Stability against breakup of charges (+3, +2, −2, −2) of masses (2, 2, 1, 1) in a plane

Four point charges move in a continuous plane, with H = Σ pᵢ²/2mᵢ + Σᵢ<ⱼ qᵢqⱼ/rᵢⱼ and ħ = 1. Particles 1 to 4 have charges +3, +2, −2, −2 and masses 2, 2, 1, 1. E is the bottom of the spectrum, at zero total momentum, with identical particles symmetric in space. Labels such as 13 name groups of particles. Is there a bound state, and by how much?

All bounds are rounded outwards (lower ones down, upper ones up), with T and the required −V rounded up. Percentages come from the printed numbers and, except the first trial function's, are rounded down.

By the HVZ theorem the continuum starts at the lowest breakup into two fragments. A trial energy proves binding only against lower bounds on those. A fragment with no attraction counts as 0, and a pair with attraction −g/r and ν = 1/mᵢ + 1/mⱼ has −2g²/ν. Triples are bounded below by a verified local energy (Barta) or by their pairs. Upper bounds come from Gaussians or from their own breakups. Rounded outwards:
13, 14: g = 6, ν = 1.5, energy −48
23, 24: g = 4, ν = 1.5, energy [−21.334, −21.333]
123, 124: [−48.095, −48.000], not shown to be below its pair 13
134: [−64.978, −64.560], at least 34% below its pair 13
234: [−23.938, −23.778], at least 11% below its pair 23

The breakups, up to symmetry, are:
fragments | their charges | energy
13 + 24 | +1, 0 | [−69.334, −69.333]
134 + 2 | −1, +2 | [−64.978, −64.560]
123 + 4 | +3, −2 | [−48.095, −48.000]
234 + 1 | −2, +3 | [−23.938, −23.778]
12 + 34 | +5, −4 | 0
The lowest is 13 + 24.

A first trial function is exp(−Σ aᵢⱼrᵢⱼ²), with a₁₃ = a₁₄ = 14, a₂₃ = a₂₄ = 2.3 and the rest zero. Its kinetic energy is Σaν ≈ (2 × 14 × 1.5 + 2 × 2.3 × 1.5) ≈ 48.9. Each ⟨1/r⟩ is √(2π/Ω), where Ω is the pair's resistance in a network of conductances aᵢⱼ: Ω₁₂ = 0.2531, Ω₁₃ = Ω₁₄ = 0.06639, Ω₂₃ = Ω₂₄ = 0.2481, Ω₃₄ = 0.1227. The potential energy is 6 × 4.982 − 12 × 9.728 − 8 × 5.032 + 4 × 7.156 ≈ −98.5. The total, about −49.6, is 28% short of −69.334.

Sums of such Gaussians, symmetrized and with every aᵢⱼ locally optimized as a random search adds terms, under a growing cap on their widths, give in ball arithmetic the upper bounds U. Margins are relative, and rounded down.
Gaussians | U | margin below −69.334 | seconds
1 | −58.2 | −16.1% | 0.02
3 | −70.3 | 1.39% | 0.07
8 | −76.1 | 9.75% | 0.3
20 | −77.804 | 12.2% | 1.1
60 | −78.111 | 12.6% | 3.0
200 | −78.138 | 12.6% | 13

U first passes −69.334 with three Gaussians. The system is bound, by at least 8.80. A separate splitting of H into triples gives E ≥ −90.02, so the binding energy is at most 20.7.

In the last trial state (⟨1/r⟩ is rounded so as to raise the energy, and ⟨r⟩ is uncertified):
pairs | qᵢqⱼ | ⟨1/r⟩ | ⟨r⟩ | ⟨r⟩ of the pair alone
12 | +6 | 5.2053 | 0.277 | –
13, 14 | −6 | 12.478 | 0.174 | 0.125
23, 24 | −4 | 7.9682 | 0.243 | 0.188
34 | +4 | 6.4956 | 0.249 | –
Its potential energy is thus V ≤ −156.26, and its kinetic energy is found to be T ≤ 39.841/m₁ + 14.293/m₂ + 25.536/m₃ + 25.536/m₄. For other masses the same state, best dilated, gives E ≤ −V²/(4T). That proves binding if it's below each breakup whose fragments don't have opposite charges, since a 1/r tail binds any that do. For example:
change | T | E ≤ | those breakups ≥ | verdict
m₁ × 0.8 | 83.120 | −73.43 | −65.65 (13 + 24) | bound
m₁ × 1.25 | 74.155 | −82.31 | −72.77 (13 + 24) | bound
m₂ × 0.8 | 79.926 | −76.37 | −67.70 (13 + 24) | bound
m₂ × 1.25 | 76.710 | −79.57 | −70.86 (13 + 24) | bound
m₃ × 0.8 | 84.523 | −72.22 | −66.29 (14 + 23) | bound
m₃ × 1.25 | 73.032 | −83.58 | −76.72 (13 + 24) | bound
m₃ and m₄ × 0.8 | 90.907 | −67.14 | −59.43 (13 + 24) | bound
m₃ and m₄ × 1.25 | 67.925 | −89.86 | −80.00 (13 + 24) | bound
At the original masses it's enough that −V ≥ 147.21 > √(4 × 78.139 × 69.334). The repulsions add up to at most 57.22 and can only raise thresholds, so they could all be 15% stronger.